Raising a lower bound one three-body moment at a time: two Si–H σ bonds of disilene with its Si2–H5 and Si2–H6 bonds stretched to 1.90 Å

Disilene (H₄Si₂, SMILES [SiH2]=[SiH2], with its heavy atoms numbered from the left), with its Si2–H5 and Si2–H6 bonds stretched from 1.47 to 1.90 Å. We keep 4 electrons in 4 atom-centred combinations of RHF/cc-pVDZ orbitals, and freeze the other 28. They are 1 = sp(Si2→H5), 2 = s(H5), 3 = sp(Si2→H6), 4 = s(H6).

Let a_p and b_p remove an up and a down electron from orbital p, and E_pq = a_p†a_q + b_p†b_q. Then H = Σ h_pq E_pq + ½ Σ (pq|rs) (E_pq E_rs − δ_qr E_ps) is defined by these rounded integrals, with h_pq = h_qp and (pq|rs) = (qp|rs) = (rs|pq). Any others are set to zero. That can drop small repulsion integrals, apart from their mean field, which we add to h. With that and the rounding, this H is only a model of the active space. Energies are in millihartree.
h11 = −1198, h22 = −1204, h33 = −1198, h44 = −1204, h12 = −175, h13 = −89, h14 = 5, h23 = 5, h24 = 11, h34 = −175
(11|11) = 440, (11|22) = 327, (11|33) = 364, (11|44) = 239, (22|22) = 697, (22|33) = 239, (22|44) = 174, (33|33) = 440, (33|44) = 327, (44|44) = 697
(12|12) = 9, (13|13) = 34, (14|14) = 3, (23|23) = 3, (34|34) = 9
(11|12) = 5, (11|13) = 15, (11|14) = −2, (11|23) = −4, (11|24) = −2, (11|34) = −10, (22|13) = 13, (22|23) = −13, (22|24) = −2, (22|34) = −7, (33|12) = −10, (33|13) = 15, (33|14) = −4, (33|23) = −2, (33|24) = −2, (33|34) = 5, (44|12) = −7, (44|13) = 13, (44|14) = −13, (44|24) = −2
(13|14) = −5, (13|23) = −5

E₀ is the lowest energy of this finite-basis H for N↑ = 2 up and N↓ = 2 down electrons. Write u_p = a_p†a_p and d_p = b_p†b_p for the occupations. ⟨H⟩ is linear in the moments, the expectation values of normal-ordered products, which make up the reduced density matrices (RDMs). As H is real, we can take the state to be real, so that a product and its adjoint have the same moment. We also average every state over exchanging up and down, so that ⟨d1⟩ = ⟨u1⟩ and so on. Minimizing ⟨H⟩ over all values of the moments that meet a chosen set of necessary conditions is a semidefinite program, and gives a lower bound (the variational 2-RDM method, or bootstrap).

The N-representability conditions that we impose are:
- Sum rules: ⟨(N↑ − 2)X⟩ = ⟨(N↓ − 2)X⟩ = 0, where X is 1, a_p†a_q or b_p†b_q.
- Products of occupations have the moments of some probability distribution over determinants. Any other moment has the box bounds ±0.5.
- The square O†O has ⟨O†O⟩ ≥ 0 for every real combination O of the operators in a chosen basis, so that their moment matrix ⟨A†B⟩ is positive semidefinite. It has a block for each way of changing N↑ and N↓, up to exchanging them: a†a (with b†b and 1), a†b, aa, ba, a†a†, a†b†, a and a†. Complete blocks give the P (pair), Q (hole pair) and G (particle–hole) conditions.

This H is small enough to diagonalize, so we do that first. To make a trial state, we take the main kets of the exact lowest state, and optimize and round their amplitudes. This trial state, which we don't normalize, gives an upper bound. In its kets, pq creates the singlet pair a_p†b_q† + a_q†b_p†, and pp creates a_p†b_p†.
ψ = 100|12 34⟩ + 82|12 44⟩ + 82|22 34⟩ + 65|11 34⟩ + 65|12 33⟩ + 63|22 44⟩ + 56|11 44⟩ + 56|22 33⟩ + 40|11 33⟩ − 13|11 24⟩ − 13|24 33⟩ + 9|14 22⟩ + 9|23 44⟩ − 7|11 23⟩ − 7|14 33⟩ + 5|13 22⟩ + 5|13 44⟩
Its energy is U ≈ −3690.922, and its correlation energy, counted from the determinant of its most occupied natural orbitals, is 38. The orbitals hold 0.92, 1.08, 0.92 and 1.08 electrons. By the gap we mean U minus the lower bound, and by a gain or loss a rise or fall of the lower bound.

Let T be a product that moves one or two electrons, and let Π project on a pattern of occupations of some spin orbitals that T leaves alone, its spectators. The Cauchy–Schwarz inequality gives |⟨ΠT⟩| ≤ √(⟨ΠT†T⟩⟨ΠTT†⟩), which is the condition from a 2×2 moment matrix. For T = a1†a2, say, T†T = u2(1 − u1) and TT† = u1(1 − u2). So the right side has the probabilities of the determinants that ΠT acts on and leads to, and our distribution gives both. With one spectator for a T that moves two electrons, or two for a T that moves one, the left sides for all the patterns share a single new three-body moment z: the average of T times the spectators' occupations. Each confines z to an interval, and if the intervals don't meet, the minimizer is ruled out.

We start with these operators in the basis:
Complete blocks: a†a, a†b
We also impose all these inequalities whose left sides have only one- and two-body moments: those with no spectator, and with one for a T that moves one electron, leaving out any whose ΠT vanishes on every determinant. The bound is then −3696.27.

At each step we add one three-body moment with its inequalities. A candidate's conflict is the highest lower end of its intervals minus the lowest upper end, which is never positive in a true state. We work it out for every new moment whose patterns can all occur. Where it is positive, we shortlist the moments with the largest conflicts, the best by a cheap score that uses ψ, and a few at random. We try each candidate by solving again, and keep the best. Those that we show or work through are picked afterwards: the winner, and a random sample of the others. Choices are made before rounding, and ties or very near ties are broken arbitrarily. Gains, losses and computed bounds follow from the rounded gaps, so a very small gain or loss shows as zero. Moments, matrix entries, weights and other diagnostics are each rounded from unrounded values, so they can disagree in the last digits, or show as zero when small. Numbers are computed in floating point unless they are called proved. Proved bounds are rounded outwards, and the windows between them come from the printed numbers, as do percentages. By the minimizer we mean the optimal moments, taken near their analytic centre if they aren't unique.

Step 1. The gap is 5.35. We try 15 candidates, and show 9.
The off-diagonal moments that lower the minimizer's energy most, relative to ψ, are ⟨a1†b1†b3a3⟩ = −0.07 (0.00 in ψ; coefficient 68 in ⟨H⟩, counting every term with this moment), ⟨a1†b1†b4a4⟩ = −0.08 (0.00 in ψ; coefficient 6 in ⟨H⟩), ⟨a2†b2†b3a3⟩ = −0.08 (0.00 in ψ; coefficient 6 in ⟨H⟩) and ⟨a2†a4⟩ = −0.054 (−0.050 in ψ; coefficient 44 in ⟨H⟩).
The minimizer's likeliest determinants, leaving out mirror images, have these probabilities (and in ψ): u1u4d2d3 0.16 (0.10), u1u3d2d4 0.16 (0.10), u2u4d2d4 0.10 (0.041), u2u3d2d3 0.080 (0.032), u1u4d1d4 0.080 (0.032), u1u3d1d3 0.053 (0.017), u2u3d2d4 0.011 (0.069).
(a) Take T = a1†b1†b4a4 and z = ⟨u2T⟩. The minimizer has ⟨T⟩ = −0.076 (0.00 in ψ; coefficient 6 in ⟨H⟩).
For u2 = 1, |z| ≤ √(0.11 × 0.0010) = 0.010.
For u2 = 0, |⟨T⟩ − z| ≤ √(0.0012 × 0.053) = 0.008, so −0.084 ≤ z ≤ −0.068.
The conflict is 0.058, and adding z gains 2.24.
(b) Take T = a2†b3†b4a4 and z = ⟨u3T⟩. The minimizer has ⟨T⟩ = −0.0283 (−0.017 in ψ; coefficient 0 in ⟨H⟩).
For u3 = 1, |z| ≤ √(0.000631 × 0.082) = 0.0072.
For u3 = 0, |⟨T⟩ − z| ≤ √(0.091 × 0.000405) = 0.0061, so −0.0344 ≤ z ≤ −0.0222.
The conflict is 0.0150, and adding z gains 1.05.
Other candidates:
T | spectators | conflict | gain
a1†a4 | u3, d4 | 0.0017 | 0.18
a1†b1†b3a3 | u4 | 0.060 | 1.93
a1†b1†b4a4 | u3 | 0.058 | 2.24
a1†b2†b4a3 | u2 | 0.053 | 1.70
a1†b2†b4a3 | u4 | 0.053 | 1.70
a2†b2†b3a3 | u4 | 0.058 | 2.24
a2†b2†b4a4 | u1 | 0.060 | 1.87
We keep T = a1†b1†b4a4 with spectator u2.

Step 2. The gap is 3.11. We try 20 candidates, and show 8.
(a) Take T = a1†a2 and z = ⟨d2d3T⟩. The minimizer has ⟨T⟩ = 0.4701 (0.4713 in ψ; coefficient −700 in ⟨H⟩), ⟨d2T⟩ = 0.2601 (0.2616 in ψ; coefficient 0 in ⟨H⟩) and ⟨d3T⟩ = 0.2169 (0.2174 in ψ; coefficient −40 in ⟨H⟩).
For d2 = 1 and d3 = 1, |z| ≤ √(0.09064 × 0.1566) = 0.1191.
For d2 = 1 and d3 = 0, |⟨d2T⟩ − z| ≤ √(0.1195 × 0.1660) = 0.1408, so 0.1193 ≤ z ≤ 0.4009.
For d2 = 0 and d3 = 1, |⟨d3T⟩ − z| ≤ √(0.1611 × 0.05005) = 0.0898, so 0.1271 ≤ z ≤ 0.3067.
For d2 = 0 and d3 = 0, |⟨T⟩ − ⟨d2T⟩ − ⟨d3T⟩ + z| ≤ √(0.1618 × 0.08649) = 0.1183, so −0.1114 ≤ z ≤ 0.1252.
The conflict is 0.0080, and adding z gains 0.03.
(b) Take T = a3†a4 and z = ⟨d2d4T⟩. The minimizer has ⟨T⟩ = 0.4678 (0.4713 in ψ; coefficient −700 in ⟨H⟩), ⟨d2T⟩ = 0.2521 (0.2537 in ψ; coefficient −28 in ⟨H⟩) and ⟨d4T⟩ = 0.2596 (0.2616 in ψ; coefficient 0 in ⟨H⟩).
For d2 = 1 and d4 = 1, |z| ≤ √(0.1181 × 0.1646) = 0.1394.
For d2 = 1 and d4 = 0, |⟨d2T⟩ − z| ≤ √(0.1638 × 0.08618) = 0.1188, so 0.1333 ≤ z ≤ 0.3709.
For d2 = 0 and d4 = 1, |⟨d4T⟩ − z| ≤ √(0.08911 × 0.1613) = 0.1199, so 0.1397 ≤ z ≤ 0.3795.
For d2 = 0 and d4 = 0, |⟨T⟩ − ⟨d2T⟩ − ⟨d4T⟩ + z| ≤ √(0.1620 × 0.04695) = 0.0872, so −0.0433 ≤ z ≤ 0.1311.
The conflict is 0.0086, and adding z gains 0.03.
Other candidates:
T | spectators | conflict | gain
a1†a2 | u3, d2 | 0.0073 | 0.03
a1†a2 | u4, d2 | 0.0073 | 0.03
a3†a4 | u1, d3 | 0.0082 | 0.02
a3†a4 | u2, d3 | 0.0082 | 0.02
a2†b2†b3a3 | u1 | 0.026 | 0.40
a2†b2†b4a4 | u1 | 0.016 | 0.06
We keep T = a2†b2†b3a3 with spectator u1.

Step 3. The gap is 2.711. We try 21 candidates, and show 9.
Off the diagonal, the energy is lowered most by ⟨a1†b1†b3a3⟩ = −0.031 (0.003 in ψ; coefficient 68 in ⟨H⟩), ⟨a1†a3⟩ = 0.0607 (0.0572 in ψ; coefficient −356 in ⟨H⟩), ⟨a1†b3†b1a3⟩ = −0.004 (0.001 in ψ; coefficient 68 in ⟨H⟩) and ⟨a2†a4⟩ = −0.055 (−0.050 in ψ; coefficient 44 in ⟨H⟩).
(a) Take T = a1†a2 and z = ⟨d2d4T⟩. The minimizer has ⟨T⟩ = 0.4695 (0.4713 in ψ; coefficient −700 in ⟨H⟩), ⟨d2T⟩ = 0.2599 (0.2616 in ψ; coefficient 0 in ⟨H⟩) and ⟨d4T⟩ = 0.2528 (0.2537 in ψ; coefficient −28 in ⟨H⟩).
For d2 = 1 and d4 = 1, |z| ≤ √(0.1203 × 0.1619) = 0.1396.
For d2 = 1 and d4 = 0, |⟨d2T⟩ − z| ≤ √(0.08901 × 0.1616) = 0.1199, so 0.1400 ≤ z ≤ 0.3798.
For d2 = 0 and d4 = 1, |⟨d4T⟩ − z| ≤ √(0.1624 × 0.08817) = 0.1197, so 0.1331 ≤ z ≤ 0.3725.
For d2 = 0 and d4 = 0, |⟨T⟩ − ⟨d2T⟩ − ⟨d4T⟩ + z| ≤ √(0.1612 × 0.04750) = 0.0875, so −0.0443 ≤ z ≤ 0.1307.
The conflict is 0.0093, and adding z gains 0.057.
(b) Take T = a1†b2†b4a4 and z = ⟨d1T⟩. The minimizer has ⟨T⟩ = −0.00147 (−0.0001 in ψ; coefficient 0 in ⟨H⟩).
For d1 = 1, |z| ≤ √(0.000766 × 0.00111) = 0.00092.
For d1 = 0, |⟨T⟩ − z| ≤ √(0.0012 × 0.00000000018) = 0.00000, so −0.00147 ≤ z ≤ −0.00147.
The conflict is 0.00055, and adding z gains 0.001.
Other candidates:
T | spectators | conflict | gain
a3†a4 | u1, d3 | 0.0086 | 0.049
a3†a4 | u2, d3 | 0.0086 | 0.049
a3†a4 | u2, d4 | 0.0091 | 0.053
a3†a4 | d1, d3 | 0.0089 | 0.050
a3†a4 | d2, d4 | 0.0093 | 0.057
a1†b2†b4a2 | u3 | 0.017 | 0.003
a1†b2†b4a2 | u4 | 0.017 | 0.003
We keep T = a1†a2 with spectators d2 and d4.

Step 4. The gap is 2.654. We try 14 candidates, and show 7.
The minimizer's likeliest determinants, leaving out mirror images, have these probabilities (and in ψ): u1u3d2d4 0.15 (0.10), u1u4d2d3 0.15 (0.10), u2u4d2d4 0.087 (0.041), u2u3d2d3 0.077 (0.032), u1u4d1d4 0.076 (0.032), u1u3d1d3 0.059 (0.017), u1u4d2d4 0.023 (0.069).
(a) Take T = a1†a2†a4a3 and z = ⟨d2T⟩. The minimizer has ⟨T⟩ = −0.00393 (−0.0027 in ψ; coefficient 0 in ⟨H⟩).
For d2 = 1, |z| ≤ √(0.00293 × 0.001244) = 0.00191.
For d2 = 0, |⟨T⟩ − z| ≤ √(0.001021 × 0.00266) = 0.00165, so −0.00558 ≤ z ≤ −0.00228.
The conflict is 0.00037, and adding z gains 0.020.
(b) Take T = a1†b1†b3a2 and z = ⟨d2T⟩. The minimizer has ⟨T⟩ = 0.0315 (0.0290 in ψ; coefficient 0 in ⟨H⟩).
For d2 = 1, |z| ≤ √(0.0995 × 0.00117) = 0.0108.
For d2 = 0, |⟨T⟩ − z| ≤ √(0.00145 × 0.0763) = 0.0105, so 0.0210 ≤ z ≤ 0.0420.
The conflict is 0.0102, and adding z gains 0.204.
Other candidates:
T | spectators | conflict | gain
a1†b1†b3a2 | d4 | 0.010 | 0.204
a1†b2†b1a3 | u2 | 0.025 | 0.202
a1†b3†b4a3 | u2 | 0.025 | 0.200
a1†b3†b4a3 | u4 | 0.025 | 0.200
a1†b4†b2a2 | d1 | 0.018 | 0.048
We keep T = a1†b1†b3a2 with spectator d2.

Step 5. The gap is 2.450. We try 15 candidates, and show 7.
Off the diagonal, the energy is lowered most by ⟨a1†b1†b3a3⟩ = −0.028 (0.003 in ψ; coefficient 68 in ⟨H⟩), ⟨a1†b3†b1a3⟩ = −0.007 (0.001 in ψ; coefficient 68 in ⟨H⟩), ⟨a2†a4⟩ = −0.0523 (−0.0500 in ψ; coefficient 44 in ⟨H⟩) and ⟨a1†b1†b4a4⟩ = −0.017 (−0.001 in ψ; coefficient 6 in ⟨H⟩).
(a) Take T = a1†b1†b3a3 and z = ⟨u2T⟩. The minimizer has ⟨T⟩ = −0.0276 (0.003 in ψ; coefficient 68 in ⟨H⟩).
For u2 = 1, |z| ≤ √(0.0787 × 0.00142) = 0.0106.
For u2 = 0, |⟨T⟩ − z| ≤ √(0.00161 × 0.0777) = 0.0112, so −0.0388 ≤ z ≤ −0.0164.
The conflict is 0.0058, and adding z gains 0.040.
(b) Take T = a1†b2†b4a3 and z = ⟨u2T⟩. The minimizer has ⟨T⟩ = 0.022 (−0.001 in ψ; coefficient 0 in ⟨H⟩).
For u2 = 1, |z| ≤ √(0.15 × 0) = 0.000.
For u2 = 0, |⟨T⟩ − z| ≤ √(0 × 0.15) = 0.000, so 0.022 ≤ z ≤ 0.022.
The conflict is 0.022, and adding z gains 0.238.
Other candidates:
T | spectators | conflict | gain
a1†a2†a4a3 | d2 | 0.00039 | 0.016
a1†b2†b1a3 | u2 | 0.0025 | 0.084
a2†b2†b4a4 | u3 | 0.024 | 0.227
a1†b3†b4a3 | u2 | 0.0022 | 0.071
a1†b3†b4a3 | u4 | 0.0022 | 0.071
We keep T = a1†b2†b4a3 with spectator u2.

Step 6. The gap is 2.212. We try 18 candidates, and show 6.
(a) Take T = a2†a3 and z = ⟨d2d3T⟩. The minimizer has ⟨T⟩ = 0.0052 (0.0041 in ψ; coefficient 20 in ⟨H⟩), ⟨d2T⟩ = 0.0049 (0.0042 in ψ; coefficient −52 in ⟨H⟩) and ⟨d3T⟩ = 0.0129 (0.0120 in ψ; coefficient −8 in ⟨H⟩).
For d2 = 1 and d3 = 1, |z| ≤ √(0.00202 × 0.0241) = 0.0070.
For d2 = 1 and d3 = 0, |⟨d2T⟩ − z| ≤ √(0.1529 × 0.08605) = 0.1147, so −0.1098 ≤ z ≤ 0.1196.
For d2 = 0 and d3 = 1, |⟨d3T⟩ − z| ≤ √(0.06030 × 0.1529) = 0.0960, so −0.0831 ≤ z ≤ 0.1089.
For d2 = 0 and d3 = 0, |⟨T⟩ − ⟨d2T⟩ − ⟨d3T⟩ + z| ≤ √(0.00030 × 0.0261) = 0.0028, so 0.0098 ≤ z ≤ 0.0154.
The conflict is 0.0028, and adding z gains 0.000.
(b) Take T = a2†b2†b4a4 and z = ⟨u1T⟩. The minimizer has ⟨T⟩ = −0.0132 (0.001 in ψ; coefficient 0 in ⟨H⟩).
For u1 = 1, |z| ≤ √(0.076 × 0.000323) = 0.0050.
For u1 = 0, |⟨T⟩ − z| ≤ √(0.000298 × 0.077) = 0.0048, so −0.0180 ≤ z ≤ −0.0084.
The conflict is 0.0034, and adding z gains 0.013.
Other candidates:
T | spectators | conflict | gain
a1†a4 | u3, d4 | 0.00030 | 0.003
a1†b2†b1a3 | u2 | 0.0018 | 0.068
a1†b3†b4a3 | u2 | 0.0016 | 0.045
a1†b4†b3a3 | u2 | 0.0010 | 0.039
We keep T = a1†b2†b1a3 with spectator u2.

Step 7. The gap is 2.144. We try 18 candidates, and show 11.
Off the diagonal, the energy is lowered most by ⟨a1†b1†b3a3⟩ = −0.021 (0.003 in ψ; coefficient 68 in ⟨H⟩), ⟨a1†b3†b1a3⟩ = −0.009 (0.001 in ψ; coefficient 68 in ⟨H⟩), ⟨a1†b1†b4a3⟩ = 0.006 (0.000 in ψ; coefficient −20 in ⟨H⟩) and ⟨d4a1†a4⟩ = 0.0058 (0.0042 in ψ; coefficient −52 in ⟨H⟩).
The minimizer's likeliest determinants, leaving out mirror images, have these probabilities (and in ψ): u1u3d2d4 0.15 (0.10), u1u4d2d3 0.15 (0.10), u2u4d2d4 0.084 (0.041), u2u3d2d3 0.076 (0.032), u1u4d1d4 0.075 (0.032), u1u3d1d3 0.059 (0.017), u1u4d2d4 0.025 (0.069).
(a) Take T = a1†b1†b4a3 and z = ⟨u4T⟩. The minimizer has ⟨T⟩ = 0.00569 (0.000 in ψ; coefficient −20 in ⟨H⟩).
For u4 = 1, |z| ≤ √(0.000632 × 0.00189) = 0.00109.
For u4 = 0, |⟨T⟩ − z| ≤ √(0.02619 × 0.000619) = 0.00403, so 0.00166 ≤ z ≤ 0.00972.
The conflict is 0.00057, and adding z gains 0.001.
(b) Take T = a1†b3†b4a3 and z = ⟨u2T⟩. The minimizer has ⟨T⟩ = 0.02562 (0.0241 in ψ; coefficient 0 in ⟨H⟩).
For u2 = 1, |z| ≤ √(0.1693 × 0.0009300) = 0.01255.
For u2 = 0, |⟨T⟩ − z| ≤ √(0.0009577 × 0.1450) = 0.01178, so 0.01384 ≤ z ≤ 0.03740.
The conflict is 0.00129, and adding z gains 0.026.
Other candidates:
T | spectators | conflict | gain
a1†a4 | u2, d3 | 0.00038 | 0.002
a1†a4 | u2, d4 | 0.00048 | 0.002
a1†a4 | u3, d4 | 0.00048 | 0.002
a1†a4 | d2, d3 | 0.0023 | 0.001
a2†a3 | d1, d4 | 0.0031 | 0.001
a2†a3 | d2, d3 | 0.0031 | 0.001
a2†b2†b4a4 | u3 | 0.0025 | 0.009
a1†b4†b3a3 | u2 | 0.00055 | 0.013
a1†b4†b3a3 | u4 | 0.00055 | 0.013
We keep T = a1†b3†b4a3 with spectator u2.

With 7 three-body moments, the bound is −3693.040 and the gap is 2.118. We stop here, because our limited search finds no candidate that gains much, though a wider one might. This is what each of the earlier moments is now worth:
T | spectators | gain when added | loss if removed now
a1†b1†b4a4 | u2 | 2.24 | 0.160
a2†b2†b3a3 | u1 | 0.40 | 0.155
a1†a2 | d2, d4 | 0.057 | 0.055
a1†b1†b3a2 | d2 | 0.204 | 0.071
a1†b2†b4a3 | u2 | 0.238 | 0.214
a1†b2†b1a3 | u2 | 0.068 | 0.049
Adding all the 233 other such moments whose patterns can all occur would leave a gap of 2.064.
For comparison, complete P, Q and G conditions with our distribution over determinants but none of these inequalities would leave a gap of 0.649. Adding the T1 and T2 conditions as well, ⟨O†O + OO†⟩ ≥ 0 for every cubic O, would leave 0.132.

The sum-of-squares certificate for the conditions that we chose, rounded to rational numbers and verified in exact arithmetic, proves E₀ ≥ −3693.040.

With the trial state, we have proved −3693.040 ≤ E₀ ≤ −3690.921, a window of 2.119, or 5.6% of ψ's correlation energy. Our earlier diagonalization gave E₀ ≈ −3691.054, so the lower bound is off by 1.986 and the upper by 0.133.